Which of P, Q, G, T1 and T2 are needed: 10 electrons in 8 orbitals of the cyanomethyl anion with its C3–H4 and C3–H5 bonds stretched to 1.95 Å

The cyanomethyl anion (C₂H₂N⁻, SMILES N#C[CH2-], with its heavy atoms numbered from the left), with its C3–H4 and C3–H5 bonds stretched from 1.09 to 1.95 Å. Bond lengths in Å: N–C2 1.18. We keep 10 electrons in 8 atom-centred combinations of RHF/cc-pVDZ orbitals, and freeze the other 12. They are 1 = sp(N), 2 = sp(C3→H4), 3 = s(H4), 4 = sp(C3→H5), 5 = s(H5), 6 = p(N), 7 = p(C2), 8 = sp(C3).

H = Σ h_pq E_pq + ½ Σ (pq|rs)(E_pq E_rs − δ_qr E_ps), where E_pq = a_p†a_q + b_p†b_q, and a and b annihilate up and down electrons. Our bounds are for this finite model, defined by these rounded integrals, with h_pq = h_qp, (pq|rs) = (qp|rs) = (rs|pq) and all others zero. Repulsion integrals under 5 were replaced by their mean field. All energies are in millihartree.
h11 = −3038, h22 = −2972, h33 = −2065, h44 = −2972, h55 = −2065, h66 = −2888, h77 = −2782, h88 = −3002, h12 = −9, h13 = 1, h14 = −9, h15 = 1, h18 = −6, h23 = −56, h24 = −26, h25 = −8, h26 = −23, h27 = 87, h28 = −55, h34 = −8, h35 = −11, h36 = −2, h37 = −7, h38 = −33, h45 = −56, h46 = 23, h47 = −87, h48 = −55, h56 = 2, h57 = 7, h58 = −33, h67 = −138
(11|11) = 752, (11|22) = 176, (11|33) = 128, (11|44) = 176, (11|55) = 128, (11|66) = 651, (11|77) = 320, (11|88) = 188, (22|22) = 655, (22|33) = 313, (22|44) = 549, (22|55) = 248, (22|66) = 196, (22|77) = 317, (22|88) = 507, (33|33) = 618, (33|44) = 248, (33|55) = 160, (33|66) = 140, (33|77) = 190, (33|88) = 251, (44|44) = 655, (44|55) = 313, (44|66) = 196, (44|77) = 317, (44|88) = 507, (55|55) = 618, (55|66) = 140, (55|77) = 190, (55|88) = 251, (66|66) = 739, (66|77) = 381, (66|88) = 207, (77|77) = 643, (77|88) = 318, (88|88) = 581
(16|16) = 93, (17|17) = 5, (23|23) = 8, (24|24) = 43, (28|28) = 54, (45|45) = 8, (48|48) = 54, (67|67) = 8
(11|28) = −13, (11|48) = −13, (11|67) = −23, (22|23) = −19, (22|24) = 5, (22|25) = 5, (22|27) = 9, (22|28) = 47, (22|45) = −23, (22|48) = 7, (22|67) = −8, (22|78) = 5, (33|23) = −11, (33|28) = 34, (33|34) = −10, (33|38) = 5, (33|45) = −5, (33|48) = −5, (44|23) = −23, (44|24) = 5, (44|28) = 7, (44|34) = 5, (44|45) = −19, (44|47) = −9, (44|48) = 47, (44|67) = −8, (44|78) = −5, (55|23) = −5, (55|25) = −10, (55|28) = −5, (55|45) = −11, (55|48) = 34, (55|58) = 5, (66|27) = 6, (66|28) = −14, (66|38) = −5, (66|47) = −6, (66|48) = −14, (66|58) = −5, (66|67) = −14, (77|24) = −14, (77|25) = 7, (77|27) = 7, (77|28) = −20, (77|34) = 7, (77|35) = 8, (77|38) = −8, (77|47) = −7, (77|48) = −20, (77|58) = −8, (77|67) = −9, (88|23) = −18, (88|24) = −22, (88|27) = 6, (88|28) = 14, (88|38) = 7, (88|45) = −18, (88|47) = −6, (88|48) = 14, (88|58) = 7, (88|67) = −7
(16|17) = −12, (24|28) = 8, (24|48) = 8, (27|28) = 6, (28|48) = −7, (47|48) = −6

We want the energy E of the lowest singlet to within 5. In which order should the standard conditions be added, and which make others redundant? The variational 2-RDM (two-electron reduced density matrix) lower bound, or bootstrap, is a semidefinite program. Its unknowns are the one- and two-body moments (expectation values), and it minimizes ⟨H⟩ under conditions that the true state meets. The moments that it finds, the minimizer, need not be those of any state. They can be taken real, and averaged over spin rotations. They obey the sum rules ⟨N⟩ = 10, ⟨E_pq N⟩ = 10⟨E_pq⟩ and ⟨S²⟩ = 0, with ⟨b_p†a_q S₊⟩ = 0 since S₊ = Σ a_p†b_p annihilates a singlet. The usual conditions are ⟨O†O⟩ ≥ 0 for every O that removes two electrons (the P condition), adds two (Q) or moves one (G), and each splits into a singlet and a triplet block by the spin of O. We start with P alone. We leave aside doublet T2, which is by far the largest block. At each step we try several further conditions, and keep the cheapest that meets the target, or else the cheapest that gains at least nine tenths as much as the best.

For orbital 1, say, α1 = a1†a1, β1 = b1†b1, α1′ = 1 − α1, n1 = E11, m1 = 2 − n1, q1 = n1 − 1, S1 is its spin, and z1 and s1 project on zero and single occupation. A configuration lists the number of electrons in each orbital. The upper bound comes from a trial state, here the lowest singlet eigenvector, at −15504.627. Its main configurations, with their weights rounded down, are 21111112 29.8%, 20211112 9.4%, 21102112 9.4%, 21111202 7.8%, 21111022 6.6%, 21120112 2.7%. Numbers are computed in floating point unless they are called proved. Proved bounds are rounded outwards. Unproved energies and gains can be off by 1 in their last digit, as we round them so that they add up. Working uses the printed numbers, an expectation value given without working uses the unrounded moments, and a 0 may be a small number rounded.

Step 1. P alone gives −23288.721, which leaves a gap of 7784.094. We show a few of the moments, rounded, in units of 10⁻³. We mostly pick ones that differ a lot from the trial state's, or that a test below depends on.
moment | meaning | trial state | minimizer
m1 | holes in sp(N) | 4 | −3000
z1 | sp(N) empty | 2 | −4000
m1m8 | holes in sp(N) times holes in sp(C3) | 0 | 7636
m1q2 | holes in sp(N) times excess electrons in sp(C3→H4) | 0 | −7459
m1q4 | holes in sp(N) times excess electrons in sp(C3→H5) | 0 | −7459
E28 | an electron from sp(C3) to sp(C3→H4) | −11 | 1706
E48 | an electron from sp(C3) to sp(C3→H5) | −11 | 1706
Against the trial state, the minimizer changes the terms of H that move no electrons by −7376.73. Among the others, it saves most on moving an electron from sp(C3) to sp(C3→H4) (−587.15), then an electron from sp(C3) to sp(C3→H5) (−587.15).

To find the numbered tests, we scan thousands of simple inequalities at the minimizer, and pick a few that it breaks, favouring short ones with a large estimated gain.

(1) X = q6 − m1 − 1, the electrons in sp(N) and p(N) less 4, takes integer values, so X² ≥ X.
⟨X⟩ = ⟨q6 − m1 − 1⟩ = −1000 − (−3000) − 1000 = 1000
⟨X²⟩ = ⟨2 + 3 m1 − 2 q6 + 2 z1 − s6 − 2 m1q6⟩ = 2000 + 3(−3000) − 2(−1000) + 2(−4000) − 0 − 2(3000) = −19000
⟨½X(X − 1)⟩ = ½(−19000) − ½(1000) = −10000, which is impossible. The trial state gives 1162.

(2) This tests a diagonal element of Q on sp(N), with u = a1†b1†.
⟨u†u⟩ = ⟨α1′β1′⟩ = ⟨z1⟩ = −4000, which is impossible. The trial state gives 1.7.

Erdahl's T1 condition is ⟨O†O + OO†⟩ ≥ 0 for any sum O of products of three annihilators. The three-body terms cancel. T2 is like T1, but for products of a creator followed by two annihilators. Doublet or quartet limits O to that spin.
A condition's cost is its number of Lagrange multipliers: one for an equation or inequality, and r(r + 1)/2 for each spin block with r rows, which makes 6304 for P, Q and G. Its least eigenvalue is that of its matrix at the current minimizer, in the moments' units, with a row for each distinct product of operators. Its gain is the rise in the bound when we add it and solve again.
condition | cost | least eigenvalue | gain
singlet Q | 666 | −4000 | 5608.343
triplet Q | 406 | −1500 | 5241.570
singlet G | 2080 | −20000 | 7716.645
triplet G | 2080 | −10000 | 5651.671
doublet T1 | 14196 | −4000 | 6320.087
quartet T1 | 1596 | −1500 | 4273.867
quartet T2 | 25200 | −10000 | 7116.525
We keep singlet G, and the gap falls to 67.449.

Step 2.
moment | meaning | trial state | minimizer
m8 | holes in sp(C3) | 8 | 155
s6 | p(N) singly occupied | 673 | 742
S3·S8 | spin correlation of s(H4) and sp(C3) | 0 | −57
S4·S5 | spin correlation of sp(C3→H5) and s(H5) | −490 | −579
E61² | a pair from sp(N) to p(N) | −33 | −211

(3) This tests the amplitude for moving a pair from sp(N) to p(N) with the Q operators u = a1†b1† and v = a6†b6†.
⟨u†u⟩ = ⟨α1′β1′⟩ = ⟨z1⟩ = −5, which is already impossible
⟨v†v⟩ = ⟨α6′β6′⟩ = ⟨½ − ½ q6 − ½ s6⟩ = 500 − ½(10) − ½(742) = 124
⟨u†v⟩ = ⟨a6†b6†b1a1⟩ = ⟨½ E61²⟩ = ½(−211) = −105.5
For O = 2u + v, ⟨O†O⟩ = 4(−5) + 124 + 4(−105.5) = −318, which is impossible. The trial state gives 101.

(4) The spin of s(H5) can couple to sp(C3→H5) only while that holds one electron, and S4·S5 is −¾ in a singlet and ¼ in a triplet. So S4·S5 ≥ −¾ s4.
⟨¾ s4 + S4·S5⟩ = ¾(718) + (−579) = −40.5, which is impossible. The trial state gives 23.3.

condition | cost | least eigenvalue | gain
singlet Q | 666 | −167 | 39.807
triplet Q | 406 | −40 | 19.947
triplet G | 2080 | −104 | 31.910
doublet T1 | 14196 | −167 | 46.231
quartet T1 | 1596 | −31 | 13.988
quartet T2 | 25200 | −141 | 54.001
We keep quartet T2, and the gap falls to 13.448.

Step 3.
moment | meaning | trial state | minimizer
m8 | holes in sp(C3) | 8 | 65
s5 | s(H5) singly occupied | 718 | 743
S1·S8 | spin correlation of sp(N) and sp(C3) | 0 | −25
S2·S5 | spin correlation of sp(C3→H4) and s(H5) | −29 | −62
E72 | an electron from sp(C3→H4) to p(C2) | −228 | −255

(5) This tests a diagonal element of Q on sp(N) and sp(C3), with u = b1†b8†.
⟨u†u⟩ = ⟨β1′β8′⟩ = ⟨¼ m1m8 + ⅓ S1·S8⟩ = ¼(0) + ⅓(−25) ≈ −8.3, which is impossible. The trial state gives 0.

(6) This tests the amplitude for moving an electron from sp(C3→H5) to s(H5) with the T2 operators u = b1†a5b5, v = b1†a4b5 and w = b1†b4a5, writing (u,v) for ⟨u†v + vu†⟩.
(u,u) = ⟨β1′α5β5 + β1α5′β5′⟩ = ⟨½ − ½ q5 − ½ s5 + ½ m1q5⟩ = 500 − ½(157) − ½(743) + ½(4) = 52
(v,v) = ⟨β1′α4β5 + β1α4′β5′⟩ = ⟨¼ − ¼ q4 − ¼ q5 + ¼ m1q4 + ¼ m1q5 + ¼ q4q5 + ⅓ S1·S4 − ⅓ S1·S5 − ⅓ S4·S5⟩ = 250 − ¼(−123) − ¼(157) + ¼(−5) + ¼(4) + ¼(−233) + ⅓(−6) − ⅓(−1) − ⅓(−465) ≈ 336
(w,w) = ⟨β1′β4α5 + β1β4′α5′⟩ = ⟨¼ − ¼ q4 − ¼ q5 + ¼ m1q4 + ¼ m1q5 + ¼ q4q5 − ⅓ S1·S4 + ⅓ S1·S5 − ⅓ S4·S5⟩ = 250 − ¼(−123) − ¼(157) + ¼(−5) + ¼(4) + ¼(−233) − ⅓(−6) + ⅓(−1) − ⅓(−465) ≈ 340
(u,v) = ⟨−a5†a4 + a5†a4β1′ + a5†a4β5⟩ = ⟨−½ E54 + ½ E54n5 + ⅓ E54m1 − ⅙ E51E14⟩ = −½(774) + ½(485) + ⅓(18) − ⅙(12) = −140.5
(u,w) = ⟨b5†b4 − b5†b4β1′ − b5†b4α5⟩ = ⟨½ E54 − ½ E54n5 − ⅙ E54m1 − ⅙ E51E14⟩ = ½(774) − ½(485) − ⅙(18) − ⅙(12) = 139.5
(v,w) = ⟨−a4†b5†b4a5⟩ = ⟨⅔ S4·S5⟩ = ⅔(−465) = −310
For O = 5u + v − w, (O,O) = 25(52) + 336 + 340 + 10(−140.5) − 10(139.5) − 2(−310) = −204, which is impossible. The trial state gives 98.

condition | cost | least eigenvalue | gain
singlet Q | 666 | −27 | 8.255
triplet Q | 406 | −8.6 | 0.918
triplet G | 2080 | −7.4 | 1.376
doublet T1 | 14196 | −14 | 2.979
quartet T1 | 1596 | −2.8 | 0.130
The last addition has cut the gain of triplet Q from 19.947 to 0.918. We keep singlet Q, and the gap falls to 5.193.

Step 4. The unit is now 10⁻⁴.
moment | meaning | trial state | minimizer
m8 | holes in sp(C3) | 82 | 178
S2·S7 | spin correlation of sp(C3→H4) and p(C2) | −392 | −477
S4·S7 | spin correlation of sp(C3→H5) and p(C2) | −392 | −477
E72 | an electron from sp(C3→H4) to p(C2) | −2278 | −2375
E74 | an electron from sp(C3→H5) to p(C2) | 2278 | 2375
Against the trial state, the minimizer changes the terms of H that move no electrons by −6.28. Among the others, it saves most on moving an electron from sp(C3→H4) to p(C2) (−2.24), then an electron from sp(C3→H5) to p(C2) (−2.24), then an electron from sp(C3) to sp(C3→H4) (−1.04).

condition | cost | least eigenvalue | gain
triplet Q | 406 | −0.98 | 0.007
triplet G | 2080 | −2.5 | 0.016
doublet T1 | 14196 | −32 | 1.034
quartet T1 | 1596 | −1.6 | 0.001
We keep doublet T1, and the gap falls to 4.159.

That meets the target. Have later blocks made earlier ones redundant? We try without each, as long as one of P, Q and G stays whole to keep the moments bounded.
without | cost saved | gap
singlet G | 2080 | 50.836
quartet T2 | 25200 | 7.107
singlet Q | 666 | 10.469
doublet T1 | 14196 | 5.193
The target needs each of these.

T2′ extends T2 by letting each of its two squares add its own single annihilators, on any of the same orbitals, to O.
We are left with singlet P, triplet P, singlet G, quartet T2, singlet Q and doublet T1, which cost 43214 and leave 4.159. For comparison, P, Q and G leave 12.140, and all nine blocks leave 4.121. Adding all of T2′ to those, at a cost of 164856, would leave 0.673.

For the conditions that we kept, the Lagrange multipliers write H as a constant plus terms with nonnegative expectation values (a sum-of-squares certificate, too long to print). Rounding them and the trial state, checking in exact arithmetic and rounding the result outwards proves −15508.786 ≤ E ≤ −15504.627.
Evaluating the certificate in the trial state shows where the remaining gap is, rounded so as to add up: 0.122 in singlet P, 1.513 in singlet G, 1.434 in quartet T2, 0.320 in singlet Q and 0.770 in doublet T1. The other condition has under 0.001.